A Schur complement for the spin-1/2 XXZ model on a graph of six sites and eleven bonds

The bonds ⟨ij⟩ are 1–2, 1–3, 1–4, 1–5, 2–4, 2–6, 3–4, 3–5, 3–6, 4–5, 5–6. H = Σ J [Δ SᵢᶻSⱼᶻ − SᵢˣSⱼˣ − SᵢʸSⱼʸ], in the sector whose total Sᶻ is N below its maximum. Enclose the lowest eigenvalue E₀ for
  (a) N = 3; J = 4 on 1–3, 1–5, 3–4, 4–5 and 8 elsewhere; Δ = 1
  (b) N = 3; J = 4; Δ = 1
  (c) N = 3; J = 4; Δ = −1/2

Bounds, including intermediate ones, are rounded outwards (lower ones down, upper ones up). Percentages come from the rounded numbers as printed.

(a) No off-diagonal element is positive, so by Perron–Frobenius some ground state is nonnegative and has every symmetry. Up to the site permutations (1 3 4 5)(2 6) and (1 4), and flipping all spins, the amplitudes (with their weights) are ψ₁ on ↓↓↓↑↑↑ (8), ψ₂ on ↓↓↑↓↑↑ (2), ψ₃ on ↓↓↑↑↑↓ (8), ψ₄ on ↓↑↑↓↑↓ (2). The weight w counts the configurations that share an amplitude. H is symmetric for the squared norm Σ wψ², and ⟨H⟩ = Σ wψ(Hψ)/Σ wψ². On the amplitudes, H acts as
  (Hψ)₁ = −18ψ₁ − 2ψ₂ − 8ψ₃ − 2ψ₄
  (Hψ)₂ = −8ψ₁ + 6ψ₂ − 4ψ₄
  (Hψ)₃ = −8ψ₁ − 10ψ₃ − 4ψ₄
  (Hψ)₄ = −8ψ₁ − 4ψ₂ − 16ψ₃ − 10ψ₄

Single out ψ₁, which has the lowest diagonal entry. Call its index a, and write Hₐₖ for the coefficient of ψₖ in (Hψ)ₐ. The block Q of the other amplitudes has no positive off-diagonal element. So for any positive vector u, it exceeds the diagonal matrix of the ratios dₖ = (Qu)ₖ/uₖ by a sum of squares. Eliminating those amplitudes then proves H ≥ E, if E is below every dₖ and Σₖ HₐₖHₖₐ/(dₖ − E) ≤ Hₐₐ − E. With u = (2, 3, 5) the ratios are −4, −50/3, −106/5, and E = −27.32 passes:
  16/(−4 + 27.32) + 64/(−50/3 + 27.32) + 16/(−106/5 + 27.32) ≤ 9.3080 ≤ −18 + 27.32 = 9.32.

With u = (5, 9, 15) the ratios are −6, −50/3, −314/15, and E = −27.3 passes:
  16/(−6 + 27.3) + 64/(−50/3 + 27.3) + 16/(−314/15 + 27.3) ≤ 9.2831 ≤ −18 + 27.3 = 9.3.

For an upper bound, ψ = (8, 3, 6, 10) has Hψ = (−218, −86, −164, −272) and ⟨H⟩ = (−13952 − 516 − 7872 − 5440)/(512 + 18 + 288 + 200) ≤ −27.2888. Second-order perturbation theory, Hₐₐ − Σₖ HₐₖHₖₐ/(Hₖₖ − Hₐₐ), gives −18 − 2/3 − 8 − 2 ≈ −28.667, provably too low.

Hence −27.3 ≤ E₀ ≤ −27.2888, a gap of 0.065% of the trial energy's depth below the best unsymmetrized configuration (at −10). Numerically (uncertified) E₀ ≈ −27.2898, so the lower bound has 91% of the slack.

(b) Now
  (Hψ)₁ = −9ψ₁ − 2ψ₂ − 4ψ₃ − 2ψ₄
  (Hψ)₂ = −8ψ₁ + ψ₂ − 2ψ₄
  (Hψ)₃ = −4ψ₁ − 7ψ₃ − 2ψ₄
  (Hψ)₄ = −8ψ₁ − 2ψ₂ − 8ψ₃ − 7ψ₄

Single out ψ₁. With u = (3, 3, 7) the ratios are −11/3, −35/3, −79/7, and E = −16.56 passes:
  16/(−11/3 + 16.56) + 16/(−35/3 + 16.56) + 16/(−79/7 + 16.56) ≤ 7.5443 ≤ −9 + 16.56 = 7.56.

With u = (13, 15, 32) the ratios are −51/13, −169/15, −185/16, and E = −16.53 passes:
  16/(−51/13 + 16.53) + 16/(−169/15 + 16.53) + 16/(−185/16 + 16.53) ≤ 7.5300 ≤ −9 + 16.53 = 7.53.

For an upper bound, ψ = (8, 5, 6, 13) has Hψ = (−132, −85, −100, −213) and ⟨H⟩ = (−8448 − 850 − 4800 − 5538)/(512 + 50 + 288 + 338) = −4909/297 ≤ −16.5286. Second-order perturbation theory gives −9 − 8/5 − 8 − 8 = −26.6, provably too low.

Hence −16.53 ≤ E₀ ≤ −16.5286, a gap of 0.015% of the trial energy's depth below the best unsymmetrized configuration (at −7). Numerically E₀ ≈ −16.52982, so the upper bound has 87% of the slack.

(c) Now
  (Hψ)₁ = −(9/2)ψ₁ − 2ψ₂ − 4ψ₃ − 2ψ₄
  (Hψ)₂ = −8ψ₁ − (1/2)ψ₂ − 2ψ₄
  (Hψ)₃ = −4ψ₁ − (11/2)ψ₃ − 2ψ₄
  (Hψ)₄ = −8ψ₁ − 2ψ₂ − 8ψ₃ + (7/2)ψ₄

Single out ψ₃. With u = (1, …, 1) the ratios are −17/2, −21/2, −13/2, and E = −12.37 passes:
  16/(−17/2 + 12.37) + 16/(−13/2 + 12.37) ≤ 6.8601 ≤ −5.5 + 12.37 = 6.87.

With u = (11, 10, 12) the ratios are −17/2, −117/10, −11/2, and E = −12.21 passes:
  16/(−17/2 + 12.21) + 16/(−11/2 + 12.21) ≤ 6.6972 ≤ −5.5 + 12.21 = 6.71.

For an upper bound, ψ = (7, 6, 7, 8) has Hψ = (−175/2, −75, −165/2, −96) and ⟨H⟩ = (−4900 − 900 − 4620 − 1536)/(392 + 72 + 392 + 128) = −2989/246 ≤ −12.1504. Second-order perturbation theory gives −11/2 − 16 − 16/9 ≈ −23.278, provably too low.

Hence −12.21 ≤ E₀ ≤ −12.1504, a gap of 0.51% of the trial energy's depth below the best unsymmetrized configuration (at −1/2). Numerically E₀ ≈ −12.1623, so the lower bound has 80% of the slack.